A particle in a polyiamond of 30 triangles

·· ·· ▼A ▲B ·· ▲C ·· ·· ·· ··
·· ·· ·· ▼D ▲E ▼F ▲G ▼H ·· ··
·· ·· ▼I ▲J ▼K ▲L ▼M ▲N ▼O ▲P
▲Q ▼R ▲S ▼T ▲U ▼V ▲W ▼X ·· ··
▼Y ·· ▼Z ▲a ▼b ▲c ·· ·· ·· ··
·· ·· ·· ▼d ·· ·· ·· ·· ·· ··

These equilateral triangles of side 1 are joined along their common edges. Bound the lowest eigenvalue λ₁ of the continuum −∇² with hard walls. How much must be known about the higher levels?

Bounds are rounded outwards (lower ones down, upper ones up), and the tabulated levels μ are rounded down and Ritz values up. Gaps come from the printed bounds.

The area is 15√3/2, so Faber–Krahn gives λ₁ ≥ 1.398. Along the three lattice directions, chord lengths ℓ are at most (5, 4, 4) in L and V; (4, 4, 4) in K; (5, 4, 3) in M and U. Each chord costs at least π²/ℓ², |∇ψ|² is 2/3 of the three squared derivatives' sum, and no triangle, listed or not, has a smaller Σ1/ℓ² than the first, so λ₁ ≥ (2π²/3)(1/25 + 1/16 + 1/16) ≥ 1.085.

Crouzeix–Raviart functions are linear on each triangle and match only at edge midpoints. Their lowest level μ obeys μu = 16u − 4s, where s sums u over the other edges of an edge's two triangles. By Collatz–Wielandt, the largest s/u for any positive u on the 33 inner edges bounds μ from below:

edge | u | s | s/u ≤
AB | 4 | 13 | 3.250
BD | 13 | 4 + 39 = 43 | 3.308
CF | 29 | 53 + 49 = 102 | 3.518
DE | 39 | 13 + 53 + 72 = 138 | 3.539
EF | 53 | 29 + 39 + 72 + 49 = 189 | 3.567
EK | 72 | 39 + 53 + 76 + 88 = 256 | 3.556
FG | 49 | 29 + 53 + 31 + 61 = 174 | 3.552
GH | 31 | 49 + 61 = 110 | 3.549
GM | 61 | 49 + 31 + 81 + 56 = 217 | 3.558
IJ | 41 | 76 + 69 = 145 | 3.537
JK | 76 | 72 + 41 + 69 + 88 = 270 | 3.553
JT | 69 | 41 + 76 + 56 + 73 = 246 | 3.566
KL | 88 | 72 + 76 + 81 + 83 = 312 | 3.546
LM | 81 | 61 + 88 + 83 + 56 = 288 | 3.556
LV | 83 | 88 + 81 + 75 + 51 = 295 | 3.555
MN | 56 | 61 + 81 + 27 + 30 = 199 | 3.554
NO | 27 | 56 + 30 + 8 = 94 | 3.482
NX | 30 | 56 + 27 + 23 = 106 | 3.534
OP | 8 | 27 | 3.375
QR | 9 | 3 + 27 = 30 | 3.334
QY | 3 | 9 | 3.000
RS | 27 | 9 + 56 + 30 = 95 | 3.519
ST | 56 | 69 + 27 + 30 + 73 = 199 | 3.554
SZ | 30 | 27 + 56 + 24 = 107 | 3.567
TU | 73 | 69 + 56 + 75 + 60 = 260 | 3.562
UV | 75 | 83 + 73 + 60 + 51 = 267 | 3.560
Ub | 60 | 73 + 75 + 36 + 27 = 211 | 3.517
VW | 51 | 83 + 75 + 23 = 181 | 3.550
WX | 23 | 30 + 51 = 81 | 3.522
Za | 24 | 30 + 36 + 17 = 83 | 3.459
ab | 36 | 60 + 24 + 17 + 27 = 128 | 3.556
ad | 17 | 24 + 36 = 60 | 3.530
bc | 27 | 60 + 36 = 96 | 3.556

So μ ≥ 16 − 4×107/30 = 26/15, from SZ. Liu's bound 1/λ₁ ≤ 1/μ + (0.1893h)² allows for what such functions miss on triangles of side h. With h = 1 it gives λ₁ ≥ 1.631. From above, take a continuous piecewise linear ψ with these values on the lattice with h = 1/2, where dots lie on the wall:

         ·   ·   ·       ·
           ·   0   ·   ·   ·
             ·   1   ·   4   ·   ·   ·
               ·   5   9   9   4   ·
         ·   ·   ·  13  16  12   ·   ·   ·
           ·   5  14  20  19  11   4   1   ·
     ·   ·   ·  12  19  20  15   7   ·   ·   ·
   ·   1   3   9  15  15  11   7   ·
 ·   0   ·   5  10  10   ·   ·   ·
   ·   ·   ·   5   6   3   ·
     ·       ·   2   ·   ·   ·
               ·   ·
                 ·

With Σψ² = 4098 and Σψψ′ = 10274 over neighbouring pairs, λ₁ ≤ 32(12294 − 10274)/(12294 + 10274) ≤ 2.865. On finer meshes, the same two methods give:

h | edges | μ | lower | upper | gap/upper | time
1/2 | 156 | 2.1757 | 2.134 | 2.856 | 25% | 8 ms
1/4 | 672 | 2.3404 | 2.328 | 2.605 | 11% | 20 ms
1/8 | 2784 | 2.410 | 2.406 | 2.519 | 4.5% | 40 ms
1/16 | 11328 | 2.439 | 2.438 | 2.485 | 1.9% | 0.6 s (also bounding λ₂ to λ₅)

The finest mesh also proves λ₂ ≥ ρ = 4.44. For a normalized trial state u of energy Λ < ρ and a field σ with div σ = −Λu, let η² = ∫|σ − ∇u|². Lehmann–Goerisch gives 1/λ₁ ≤ 1/Λ + ρη²/(Λ²(ρ − Λ)).

degree | triangles | η² | lower | upper Λ | gap/upper | time
2 | 120 | 0.089 | 2.33 | 2.53 | 7.9% | 10 ms
4 | 120 | 0.0232 | 2.424 | 2.476 | 2.1% | 20 ms
2 | 308, graded | 0.012 | 2.445 | 2.472 | 1.1% | 20 ms
4 | 496, graded | 0.00011 | 2.46152 | 2.46177 | 0.010% | 60 ms

Keep degree 4 without grading, whose lowest Ritz values are 2.476, 4.497, 6.747 and 7.698. With n states, ρ must bound level n + 1 and exceed the n-th of these.

n | source of ρ | ρ | λ₁ ≥ | gap/2.476
1 | two equal discs (Krahn–Szegő) | 2.79 | 2.28 | 7.9%
1 | h = 1/2 | 3.90 | 2.414 | 2.5%
1 | h = 1/4 | 4.26 | 2.421 | 2.2%
1 | h = 1/16 | 4.44 | 2.424 | 2.1%
2 | h = 1/16 | 6.67 | 2.439 | 1.5%
4 | h = 1/16 | 9.95 | 2.445 | 1.3%